Effective mass along ∇x from the ground state's density, in a body-centred tetragonal lattice with space group I4̄m2

In the infinite continuum, H = −∇² + (∇²√ρ)/√ρ has ground state √ρ, where

ρ = 1 + 0.4 C₁ + 0.2 C₂
C₁ = cos x cos z + cos y cos z
C₂ = cos x sin z − cos y sin z

The coordinates are the phases of the reciprocal basis vectors, in which ∇² = ∂x² + ∂y² + 0.75∂z². For small k along ∇x the lowest band is φ|k|². Bound φ = m/m*, which is also a mean-field condensate's superfluid fraction at this density.

Bounds are rounded outwards (lower ones down, upper ones up). Percentages come from the printed numbers.

For periodic u, the state √ρ exp(iκ(x + u)) has energy κ²J, where J = ⟨ρ|∇(x + u)|²⟩ is a mean over the cell. The best u is exact to order κ², so φ = min J. Subdividing the cell proves 0.19 ≤ ρ ≤ 1.81, so φ ≥ 0.19. By Cauchy–Schwarz, any conserved current also gives a lower bound. A uniform one gives φ ≥ 1/⟨1/ρ⟩ ≥ 0.87, and straight streamlines (Leggett) the mean of each line's harmonic mean, φ ≥ 0.94. At fixed x, ρ averages to 1, so no u(x) improves on φ ≤ 1.

Any u has a residual r = ∇·ρ∇(x + u), and correcting it would lower J by exactly ⟨r (−∇·ρ∇)⁻¹ r⟩. Replacing ρ there by its extremes puts the minimum between J − R/0.19 and J − R/1.81, where R = ⟨r (−∇²)⁻¹ r⟩. These eight waves are needed, with −∇²f = tf:

wave | t | mean square
f₁ = sin x sin z | 1.75 | 1/4
f₂ = sin x cos z | 1.75 | 1/4
f₃ = sin x cos y | 2 | 1/4
f₄ = sin 2x | 4 | 1/2
f₅ = sin x cos y sin 2z | 5 | 1/8
f₆ = sin x cos y cos 2z | 5 | 1/8
f₇ = sin 2x sin 2z | 7 | 1/4
f₈ = sin 2x cos 2z | 7 | 1/4

∇x·∇C₁ = −f₂ and ∇x·∇C₂ = −f₁. So u = 0 has r = −0.2 f₁ − 0.4 f₂ and R = 0.2²×(1/4)/1.75 + 0.4²×(1/4)/1.75 ≈ 0.02857, giving 0.849 ≤ φ ≤ 0.985, which gains nothing from below. Next vary u in f₁ and f₂.

−∇·(C₁∇f₁) = (5/4) f₅ + (7/8) f₇
−∇·(C₂∇f₁) = −(1/2) f₃ + (1/2) f₄ + (5/4) f₆ − (7/8) f₈
−∇·(C₁∇f₂) = (1/2) f₃ + (1/2) f₄ + (5/4) f₆ + (7/8) f₈
−∇·(C₂∇f₂) = −(5/4) f₅ + (7/8) f₇

With coefficients c₁ and c₂, J = 1 + 0.1 c₁ + 0.2 c₂ + 0.4375 c₁² + 0.4375 c₂². Near its minimum, u = −0.11 f₁ − 0.23 f₂ has J ≈ 0.97144 and
r = −0.0075 f₁ + 0.0025 f₂ + 0.035 f₃ + 0.057 f₄ − 0.0025 f₅ + 0.1425 f₆ + 0.07875 f₇ + 0.06125 f₈.
Then R ≈ 0.001431 (its largest parts being 35% from f₆, 28% from f₄ and 15% from f₇), so 0.9639 ≤ φ ≤ 0.9707. The best u has the symmetry of ∇x·∇ρ, and all such waves up to a cutoff give:

symmetrized waves in u | J ≤ | φ ≥ | φ ≤ | width/(1 − φ) | time
2 with t ≤ 1.75 | 0.9715 | 0.9639 | 0.9707 | 22% | 2 ms
6 with t ≤ 5 | 0.9704 | 0.9677 | 0.9701 | 7.9% | 1 ms
14 with t ≤ 7.75 | 0.96984 | 0.96939 | 0.96980 | 1.4% | 5 ms
33 with t ≤ 13.75 | 0.969744 | 0.969669 | 0.969736 | 0.22% | 2 ms
75 with t ≤ 23.75 | 0.9697245 | 0.9697200 | 0.9697240 | 0.013% | 7 ms
167 with t ≤ 43 | 0.96972315 | 0.96972287 | 0.96972313 | 0.00086% | 9 ms

So 1.03122217 ≤ m*/m ≤ 1.03122246. Second order in ρ − 1 gives 1 − 0.02857, which is provably too high, by about 5.6% of 1 − φ. Along ∇z, φ lies in [0.9542, 0.9543], so that direction is heavier.

Changing the modulation gives:

ρ | second order | certified φ
1 + 0.2 C₁ + 0.1 C₂ | 0.9929 | [0.9927, 0.9928]
1 + 0.2 C₂ | 0.9943 | [0.9942, 0.9943]
1 + 0.4 C₁ | 0.9771 | [0.9758, 0.9759]